Ground state of 19 particles with the Yukawa repulsion exp(−3r)/r in a hard-walled disc

19 identical classical particles are confined to the disc ρ ≤ 1 in 2 dimensions. Each of the 171 pairs adds v = exp(−3r)/r, with r the straight-line distance. Enclose the lowest energy E₀ over all configurations.

Bounds, including the cost of any other n, are rounded outwards (lower ones down, upper ones up). Gaps come from the printed bounds.

The tangent in r² at r = 1.45 gives v ≥ 0.032712 − 0.011326r² (rounded outwards). All points lie in a ball of squared radius 1, so Σ_pairs r² ≤ 361, and E₀ ≥ 1.5. A regular 19-gon at ρ = 1 has the distances 0.329, 0.649, 0.952, 1.228, 1.471, 1.674, 1.832, 1.939, 1.993. Unrounded, they give v = 1.1315, 0.21948, 0.060423, 0.020425, 0.0082249, 0.0039328, 0.0022433, 0.0015362, 0.0012694, so E₀ ≤ 27.54.

The best of 600 numerical descents (one mirror line), with its particles grouped by ρ, and with distances and energies from the unrounded positions:
particles | ρ | azimuths φ (°) | nearest r | Σv within
5 | 0.445 | 23 95 167 239 311 | 0.523 | 2.462
14 | 1 | 0 26 52 77 103 129 154 180 206 231 257 283 309 335 | 0.44 to 0.45 | 9.886
Pairs between rows add 6.256. The total, verified and rounded up, gives E₀ ≤ 18.604.

Let K(x, x′) = Σ_m K_m(ρ, ρ′) cos m(φ − φ′). If each K_m is a positive semidefinite form in a few functions of ρ, then Σ_ij K, with i = j included, is a sum of squares. Subtracting it and sharing the one-body terms among the pairs gives E₀ ≥ 171 min [v − 2K(x, x′) + W(x) + W(x′)] with W = −K(x, x)/18. With functions adapted to the trial configuration above, a semidefinite program picks K at sampled positions, and the minimum is then bounded rigorously on small cells that cover all positions. Its dual, the relaxed optimum, is a pair distribution that no configuration need have. The table gives its (uncertified) particle count and mean ρ in zones cut midway between the rows above. Gaps are relative to 19a|v′(a)| = 26.6, with a = 0.442 the median nearest distance.
functions for m = 0, 1, … | relaxed optimum | lower bound | gap | seconds
3 2 1 1 | 1.01 at 0.01, 17.99 at 1 | 8.1 | 39% | 5.6
4 2 2 2 1 1 1 | 3.5 at 0.38, 15.5 at 1 | 15.62 | 11% | 6.4
5 4 3 3 3 2 2 1 1 1 | 4.5 at 0.42, 14.5 at 1 | 18.186 | 1.6% | 9.3
7 6 5 5 4 4 3 3 3 2 2 1 1 1 1 | 5 at 0.45, 14 at 1 | 18.591 | 0.049% | 11
9 8 7 7 6 6 6 5 5 4 4 3 3 3 2 2 2 1 1 1 1 1 | 5 at 0.45, 14 at 1 | 18.592 | 0.045% | 11

A harmonic costs nothing on a thin ring where its own sum vanishes. On the trial's largest row, the unrounded angles give Σ_ij cos m(φ − φ′) = 9×10⁻⁸, 0, 0, 2×10⁻⁵, 0.01, 0, 0, 8×10⁻⁹, 0.02, 8×10⁻⁵, 0, 0, 2×10⁻⁵, 195.88 for m = 1 to 14. Most of the best kernel's gap of 0.012 is lost in passing from sampled positions to whole cells.

The number n of particles with ρ < 0.71875 is 5 in the trial and 5 in the best kernel's relaxed optimum. Once n is fixed, pairs with two, one or no particles there can have separate minima. For n = 5 a new kernel gives 10 × 0.100072 + 70 × 0.109704 + 91 × 0.108936 ≥ 18.593. One more kernel is made for n = 0 to 4 together and one for n = 6 to 19 together (26 s in all), and each n takes the best bound from any kernel, the earlier ones included:
n | E, at least
0 to 2 | 19.939
3 | 19.475
4 | 18.897
5 | 18.593
6 | 18.863
7 | 19.187
8 to 19 | 19.468
Every ground state thus has n = 5, and any other n costs at least 0.25 more. In all, 18.593 ≤ E₀ ≤ 18.604, a gap of 0.041% against the tangent's 64%.